The best order of 5 unequal line charges in a linear harmonic trap

5 classical particles move on the x axis: 3 of kind A (charge q = 3, trap energy 1.5x²), 1 of kind B (charge q = 4, trap energy 2x²) and 1 of kind C (charge q = 6, trap energy 3x²). A pair at distance r adds −qq′ ln r. Find the order in the ground state, and enclose its energy E₀.

Bounds, including the cost of other orders, are rounded outwards (lower ones down, upper ones up), and the closest rival's energy down and its slack up. Percentages come from the printed bounds.

Clusters first. Write each trap energy as kx²/2. The k total 19, so Lagrange's identity bounds the trap energy below by Σ_pairs kk′r²/38, and each pair can be minimized alone.
pair | number | energy | best r | minimum
AA | 3 | (9/38)r² − 9 ln r | 4.359 | −8.7500
AB | 3 | (6/19)r² − 12 ln r | 4.359 | −11.6666
AC | 3 | (9/19)r² − 18 ln r | 4.359 | −17.5000
BC | 1 | (12/19)r² − 24 ln r | 4.359 | −23.3333
So E₀ ≥ −137.09. The sum of a triple's three such pair energies has the minimum (certified as below) AAA −23.131 (×1), ABA −28.457 (×3), ACA −39.413 (×3), ACB −47.069 (×3). Each pair lies in 3 triples, and dividing the total by 3 gives E₀ ≥ −122.65. The 5 clusters of 4, divided by 3, give −112.74.

In a fixed order each pair energy is convex in x′ − x, so it lies above its tangent at trial positions, a constant force qq′/r. The particles then decouple. With G the net force on one from the others, minimizing kx²/2 − Gx gives E ≥ E_trial − Σ (kx − G)²/(2k) for that whole order. Take AACBA at −4.2, −2.4, −0.2, 2.2, 4.2. For each later particle, a row gives the distance, the pair energy and the force on that particle.
A₁ | 1.8, −5.29, 5 | 4, −24.953, 4.5 | 6.4, −22.276, 1.875 | 8.4, −19.154, 1.071
A₂ | 2.2, −14.192, 8.182 | 4.6, −18.313, 2.609 | 6.6, −16.984, 1.364
C₃ | 2.4, −21.011, 10 | 4.4, −26.669, 4.091
B₄ | 2, −8.318, 6
particle | G | kx | slack
A₁ | −12.446 | −12.6 | 0.0040
A₂ | −7.155 | −7.2 | 0.00034
C₃ | −1.409 | −1.2 | 0.0036
B₄ | 8.484 | 8.8 | 0.012
A₅ | 12.526 | 12.6 | 0.00091
The rows' pair energies sum to −71.673 − 49.489 − 47.68 − 8.318, and the trap adds 71.360. The minimum for AACBA is therefore in [−105.821, −105.799].

trial for AACBA | lower | upper | gap/(Σ_pairs qq′)
equal spacing 2.1 from −4.3, matched to the equilibrium | −107.4 | −105.1 | 1.6%
equilibrium rounded to 0.1 | −105.821 | −105.799 | 0.016%
equilibrium rounded to 0.01 | −105.8125 | −105.8106 | 0.0013%
equilibrium rounded to 0.001 | −105.8110835 | −105.8110743 | 6.5×10⁻⁶%
Here Σ_pairs qq′ = 141. Measured from the final upper bound, the cluster bounds leave 22%, 12% and 4.9%.

The closest rival, AABCA, taken at −4.21, −2.44, −0.65, 1.7, 4.13, has the unbalanced forces 0.05, −0.017, −0.049, −0.001, −0.023, so it can't go below its energy less its slack, −105.592 − 0.001 = −105.593. Certifying all 10 orders (up to reflection) at their equilibria, in interval arithmetic, took 0.02 s.
rank | order | spacings | E, at least
1 | AACBA | 1.78, 2.18, 2.38, 2.01 | −105.8110766
2 | AABCA | 1.76, 1.79, 2.35, 2.43 | −105.592
3 | AACAB | 1.78, 2.17, 2.15, 1.94 | −105.529
4 | ABACA | 1.99, 1.77, 2.13, 2.42 | −105.525
5 | AAACB | 1.75, 1.58, 2.12, 2.58 | −105.319
6 | ACAAB | 2.42, 2.12, 1.56, 1.91 | −105.206
7 | AABAC | 1.76, 1.77, 1.74, 2.23 | −104.56
8 | AAABC | 1.75, 1.56, 1.73, 2.46 | −104.51
9 | ABAAC | 1.98, 1.75, 1.53, 2.22 | −104.46
10 | BAAAC | 1.91, 1.53, 1.52, 2.22 | −104.13
The first equilibrium's energy is at most −105.8110765. So −105.8110766 ≤ E₀ ≤ −105.8110765, and the ground state is AACBA. Any inequivalent order costs at least 0.21 more, about 0.15% of Σ_pairs qq′.